Exactly solvable pieces for the spin-1/2 Heisenberg model on the stacked J₁–J₂ honeycomb lattice, J = (1, 1, 1)

Spins 1/2 sit on the infinite stacked J₁–J₂ honeycomb lattice (identical layers directly above each other). Its 3D cell has two sites (A1, A2), and A2(−1,0,0) is A2 shifted by (−1,0,0) cells. Each cell's eleven bonds form three symmetry classes:
class 1, J₁ = 1: A1–A2, A1–A2(−1,0,0), A1–A2(0,−1,0) (in a layer, making sheets)
class 2, J₂ = 1: A1–A1(1,0,0), A1–A1(0,1,0), A1–A1(1,−1,0), A2–A2(1,0,0), A2–A2(0,1,0), A2–A2(1,−1,0) (in a layer, making sheets)
class 3, J₃ = 1: A1–A1(0,0,1), A2–A2(0,0,1) (between layers, making chains)
H = Σ J Sᵢ·Sⱼ counts each bond once, with ħ = 1. Bound the ground-state energy per site, e.

Decimal bounds are rounded outwards (lower ones down, upper ones up). Gaps and percentages come from the printed numbers.

Let cₖ be the mean of ⟨S·S⟩ over class k. The classes have 3/2, 3 and 1 bonds per site, so e = (3/2)c₁ + 3c₂ + c₃. An operator inequality on a small piece, averaged over its symmetry copies, constrains c₁, c₂ and c₃ in any state. Minimizing e under such constraints gives a lower bound. A piece's sites are numbered as listed, and a sum of spins shares its letter with its quantum number.

Single bonds allow −3/4 ≤ c₁, c₂, c₃ ≤ 1/4, so e ≥ −33/8, with the optimum c = (−3/4, −3/4, −3/4).

Stars.
(a) On the eleven-arm star {A1, A2, A1(1,0,0), A1(−1,0,0), A1(0,1,0), A1(0,−1,0), A1(0,0,1), A1(0,0,−1), A2(−1,0,0), A2(0,−1,0), A1(1,−1,0), A1(−1,1,0)}, K = S₂+…+S₁₂ and T = S₁+K give S₁·K = (1/2)T(T+1) − (1/2)K(K+1) − 3/8, with minimum −13/4 at (K, T) = (11/2, 5) (next −11/4 at (9/2, 4), then −9/4 at (7/2, 3)). Its three class-1, six class-2 and two class-3 bonds give 3c₁ + 6c₂ + 2c₃ ≥ −13/4, which the last optimum's −33/4 violates.
By (a), e = (1/2)(3c₁ + 6c₂ + 2c₃) ≥ −13/8, now at c = (−1/4, −1/3, −1/4).

Simplices.
(b) On the triangle {A1, A1(1,0,0), A1(1,−1,0)}, T = S₁+S₂+S₃ gives S₁·S₂ + S₁·S₃ + S₂·S₃ = (1/2)T(T+1) − 9/8, with minimum −3/4 at T = 1/2 (next 3/4 at 3/2). Its three bonds of class 2 give 3c₂ ≥ −3/4, which the last optimum's −1 violates.
They gain nothing, as c = (−1/4, −1/4, −1/2) has the same energy and satisfies the earlier ones and all 3 inequalities kept for these pieces. The others are 2c₁ + c₂ ≥ −3/4, from equal weights on the triangle {A1, A2, A1(1,0,0)}; and 3c₁ + 3c₂ ≥ −3/2, from equal weights on the tetrahedron {A1, A2, A1(1,0,0), A1(0,1,0)}.

Complete multipartite pieces gain nothing, as c = (−1/4, −1/4, −1/2) still satisfies all 5 inequalities kept for these pieces, which aren't listed here.

Pieces with weighted inner bonds.
(c) On the 6-site piece {A1, A2, A1(1,0,0), A1(0,1,0), A2(−1,0,0), A2(0,−1,0)}, K = S₁+S₂, L = S₃+S₄+S₅+S₆ and T = K+L give K·L + 3S₁·S₂ = (1/2)T(T+1) − (1/2)L(L+1) + K(K+1) − 9/4, with minimum −9/4 at (K, L, T) = (0, 0, 0), (0, 1, 1), (0, 2, 2) and (1, 2, 1) (next −5/4 at (1, 1, 0)). Its bonds 1–2, 1–5, 1–6, 2–3, 2–4 (class 1) and 1–3, 1–4, 2–5, 2–6 (class 2), counted with their weights, give 7c₁ + 4c₂ ≥ −9/4, which the last optimum's −11/4 violates.
(d) On the 6-site piece {A1, A1(0,0,1), A1(0,0,−1), A2, A2(−1,0,0), A2(0,−1,0)}, K = S₄+S₅+S₆, L = S₂+S₃+K and T = S₁+L give 3S₁·L + S₄·S₅ + S₄·S₆ + S₅·S₆ = (3/2)T(T+1) − (3/2)L(L+1) + (1/2)K(K+1) − 9/4, with minimum −9/2 at (K, L, T) = (1/2, 3/2, 1) and (3/2, 5/2, 2) (next −3 at (1/2, 1/2, 0) and (3/2, 3/2, 1)). Its bonds 1–4, 1–5, 1–6 (class 1), 4–5, 4–6, 5–6 (class 2) and 1–2, 1–3 (class 3), counted with their weights, give 9c₁ + 3c₂ + 6c₃ ≥ −9/2, which the last optimum's −6 violates.
(e) On the 9-site piece {A1, A1(0,0,1), A1(0,0,−1), A1(1,0,0), A1(0,1,0), A1(−1,0,0), A1(−1,1,0), A1(0,−1,0), A1(1,−1,0)}, K = S₄+S₅, L = S₆+S₇, M = S₈+S₉, N = S₂+S₃+K+L+M and T = S₁+N give 2S₁·N + S₈·S₉ + S₆·S₇ + S₄·S₅ = T(T+1) − N(N+1) + (1/2)M(M+1) + (1/2)L(L+1) + (1/2)K(K+1) − 3, with minimum −17/4 at (K, L, M, N, T) = (0, 0, 0, 1, 1/2), (0, 0, 1, 2, 3/2), (0, 1, 1, 3, 5/2) and (1, 1, 1, 4, 7/2) (next −13/4), up to swapping like groups of sites. Its nine class-2 and two class-3 bonds, counted with their weights, give 15c₂ + 4c₃ ≥ −17/4, which the last optimum's −23/4 violates.
By (c), (d) and (e), e = (3/23)(7c₁ + 4c₂) + (3/46)(9c₁ + 3c₂ + 6c₃) + (7/46)(15c₂ + 4c₃) ≥ −27/92 − 27/92 − 119/184 = −227/184, now at c = (−97/460, −89/460, −31/92).

Trial states give upper bounds.
Point the spins in a plane, with A1 at 0°, A2 at 45°, and turn them by 150°, 240° and 180° per cell along the three axes. Then c₁ = (1/12)cos 45° + (1/12)cos 105° + (1/12)cos 165°, c₂ = (1/12)cos 90° + (1/12)cos 120° + (1/12)cos 150° and c₃ = (1/4)cos 180°, so e ≤ −0.6562.
Put A2 down and A1 up, reversing with each step along the second or third axis. Then 2 of 3, 4 of 6 and 2 of 2 bonds are antiparallel, so c = (−1/12, −1/12, −1/4) and e ≤ −5/8 = −0.625.
On each antiparallel bond, with i up and j down, now apply exp(−2iθ SˣᵢSʸⱼ), and write s = sin θ, u = cos θ. These gates commute, and a partner of spin S shortens a site's mean spin by u^(2S). Summing 2S over a site's partners gives m = 8. With g = uᵐ⁻¹, a gated bond's ⟨S·S⟩ is multiplied by gᵢgⱼ + s(gᵢ + gⱼ), and any other's by u^(2S) for each partner that its ends don't share:
  c₁ = (1/12)u⁸ − (1/6)u¹⁴ − (1/3)su⁷
  c₂ = (1/12)u¹⁰ − (1/6)u¹⁴ − (1/3)su⁷
  c₃ = −(1/4)u¹⁴ − (1/2)su⁷
At s = 0.17, c ≈ (−0.11277, −0.11491, −0.28031) and e ≤ −0.7941.

Each row keeps the pieces above it, except in the last column. Gaps run from the exact fractions above to the −0.7941 of the gated state, relative to its magnitude.
pieces added | inequalities kept for these pieces (the strongest for each left side) | e ≥ | gap | e ≥ from these and single bonds
single bonds | 6 | −4.1250 | 419% | −4.1250
stars | 22 | −1.6250 | 105% | −1.6250
simplices | 3 | −1.6250 | 105% | −1.8750
complete multipartite pieces | 5 | −1.6250 | 105% | −2.0000
pieces with weighted inner bonds | 101 | −1.2337 | 55% | −1.2337
The last column also rests on:
  4c₂ ≥ −2, from equal weights on the square {A1, A1(1,0,0), A1(0,1,0), A1(1,−1,0)} (opposite corners first)
  2c₂ + 2c₃ ≥ −2, from equal weights on the square {A1, A1(1,0,1), A1(1,0,0), A1(0,0,1)} (opposite corners first)
  4c₁ + 4c₂ ≥ −2, from equal weights on the square pyramid {A2, A1, A2(1,−1,0), A1(1,0,0), A2(0,−1,0)}
  for simplices, e = c₃ + (3/4)(3c₂) + (3/4)(2c₁ + c₂) ≥ −3/4 − 9/16 − 9/16 = −15/8
  for complete multipartite pieces, e = (1/8)(4c₂) + (1/2)(2c₂ + 2c₃) + (3/8)(4c₁ + 4c₂) ≥ −1/4 − 1 − 3/4 = −2
Of the inequalities kept in all rows together, 121 aren't printed above, as no bound in the table needs them.

So −1.2337 ≤ e ≤ −0.7941. The gated state leaves slack 1.0010 in (c), 1.4585 in (d) and 1.4051 in (e). Multiplied by 3/23, 3/46 and 7/46, that is 30%, 22% and 49% of the gap of 0.4396 (101% in all, owing to rounding). With e ≤ −0.7941, single bonds and the lettered inequalities force −0.312 ≤ c₁ ≤ 0.138; −0.250 ≤ c₂ ≤ −0.017; c₃ ≤ 0.224.

Varying J₂ alone also uses:
  5c₁ + 6c₂ ≥ −9/4, from weights 1 (1–2, 1–3, 1–4, 1–5, 1–6, 2–3, 2–4, 2–5, 2–6, 3–4, 5–6) on the 6-site piece {A1, A2, A1(1,0,0), A1(0,1,0), A2(−1,0,0), A2(0,−1,0)}
  15c₂ ≥ −13/4, from weights 2 (1–2, 1–3, 1–4, 1–5, 1–6, 1–7) and 1 (2–3, 4–5, 6–7) on the three-triangle windmill {A1, A1(1,0,0), A1(0,1,0), A1(−1,0,0), A1(−1,1,0), A1(0,−1,0), A1(1,−1,0)}
The bound is then a broken line:
J₂ | optimal c | e ≥
0 to 1/6 | (−5/12, 1/4, −1/4) | −7/8 + (3/4)J₂
1/6 to 43/28 | (−97/460, −89/460, −31/92) | −601/920 − (267/460)J₂
43/28 to 37/20 | (−9/44, −9/44, −13/44) | −53/88 − (27/44)J₂
37/20 to 2 | (−19/100, −13/60, −1/4) | −107/200 − (13/20)J₂